Band bottom of a centred rectangular array of antidots with plane group cm

A particle in the infinite continuum has H = −∇²/(4π²) + V. The cell is spanned by perpendicular vectors of lengths 1 and 1.5, with the extra translation (1/2, 1/2). With centres in fractional coordinates, V = 20 in a disc of radius 0.17 centred at (0, 0); V = 20 in discs of radius 0.08 centred at (0.2, 0.8) and (0.3, 0.3); and V = 0 elsewhere. Bound its least energy E₀.

Bounds are rounded outwards (lower ones down, upper ones up), and each term in a sum's upper bound is rounded up. Percentage widths come from the printed numbers.

The discs fill f = 2×π×0.17²/1.5 ≈ 0.121056 and 4×π×0.08²/1.5 ≈ 0.053617 of the cell. So ⟨V⟩ ≈ 3.493, its variance is σ² ≈ 57.665, and 0 ≤ E₀ ≤ 3.50. Wave vectors are listed in the reciprocal basis, so exp(2πi G·r) is periodic for integers G = (h, j) with h + j even, and |G|² = h² + (4/9)j². The ground state is periodic, and every wave but the constant has kinetic energy t = |G|² ≥ 13/9. Temple's bound fails, since 13/9 doesn't exceed ⟨V⟩. Capping all those t at 13/9 lowers H to 13/9 + V minus 13/9 times the projector on the constant. So E is a lower bound if 13/9 + V − E is positive, with harmonic mean at least 13/9. At E = 0.23 that mean is 1/(0.121056/(13/9 + 19.77) + 0.053617/(13/9 + 19.77) + 0.825327/(13/9 − 0.23)) ≈ 1.454.

The Fourier coefficients are V(G) = Σ V f F S, where F = 2J₁(x)/x at x = 2π|G| × radius, and S is the mean of exp(−2πi G·r) over the centres. Let w sum |V(G)|² over a set of equivalent G, so that by Parseval the w total σ². Off the constant, H ≥ t, so by the Schur complement any E below 13/9 with Σ w/(t − E) ≤ ⟨V⟩ − E is a lower bound. Try E = −3.59, with F and w calculated from unrounded values:

G | count | t | x | F | S | w | w/(t + 3.59) ≤
(1, 1) | 4 | 13/9 | 1.28, 0.60 | 0.808, 0.955 | 1, 0.095 + 0.294i | 17.226 | 3.422
(0, 2) | 2 | 16/9 | 1.42, 0.67 | 0.767, 0.945 | 1, −0.809 + 0.588i | 2.8613 | 0.534
(2, 0) | 2 | 4 | 2.14, 1.01 | 0.528, 0.879 | 1, −0.809 | 0.5336 | 0.071
(1, 3) | 4 | 5 | 2.39, 1.12 | 0.438, 0.850 | 1, −0.25 − 0.182i | 2.876 | 0.335
(2, 2) | 4 | 52/9 | 2.57, 1.21 | 0.374, 0.828 | 1, 0.655 − 0.476i | 9.5467 | 1.020
(0, 4) | 2 | 64/9 | 2.85, 1.34 | 0.276, 0.792 | 1, 0.309 − 0.951i | 3.0374 | 0.284
(3, 1) | 4 | 85/9 | 3.28, 1.54 | 0.139, 0.730 | 1, −0.25 − 0.769i | 1.530 | 0.118
(2, 4) | 4 | 100/9 | 3.56, 1.68 | 0.063, 0.688 | 1, −0.25 + 0.769i | 1.292 | 0.088

The remaining 18.762, or 33% of σ², has t ≥ 109/9 and adds at most 1.195. The total, 7.067, is under ⟨V⟩ − E ≥ 7.083, so E₀ ≥ −3.59, which is worse than 0.23, and even than min V.

Now keep all waves below t = Λ, and write [g] for a function's matrix in them. Schur's bound subtracts ([V²] − [V]²)/(Λ − E) from [V]. Capping the kinetic energy at Λ replaces [V] by [1/(Λ + V − E)]⁻¹ − Λ + E, since a positive g is at least [1/g]⁻¹. Either way, E is a lower bound if t plus that matrix has no eigenvalue below E.

waves | Λ | Ritz (upper) | Schur | capped | width/(⟨V⟩ − E₀) | time
1 | 13/9 | 3.50 | −5.20 | 0.23 | 113% | 3 ms
7 | 4 | 0.82 | −3.53 | 0.40 | 14% | 4 ms
23 | 100/9 | 0.64 | 0.07 | 0.52 | 4.1% | 5 ms
69 | 277/9 | 0.597 | 0.558 | 0.572 | 0.86% | 14 ms
201 | 85 | 0.5925 | 0.5836 | 0.5848 | 0.27% | 0.1 s
597 | 256 | 0.5902 | 0.5885 | 0.5886 | 0.055% | 2.0 s

So 0.5886 ≤ E₀ ≤ 0.5902. From 69 waves on, the width falls about as Λ^−1.3. The Ritz state has kinetic energy 0.48, and 0.21% and 0.36% of its weight in the two sets of discs, which fill 12% and 5.4%.

Second-order perturbation theory has Σw/t ≈ 11.9257 + 1.6095 + 0.1334 + 0.5752 + 1.6523 + 0.4271 + 0.1620 + 0.1163, plus at most 1.550. Its energy, in [−14.66, −13.10], is provably too low.

At other strengths:

V scaled by | ⟨V⟩ | capped, one wave | E₀ from 201 waves
−1 | −3.49 | −18.83 | [−16.600, −16.560]
0.25 | 0.87 | 0.20 | [0.384, 0.387]
1 | 3.49 | 0.23 | [0.5848, 0.5925]
4 | 13.97 | 0.24 | [0.690, 0.716]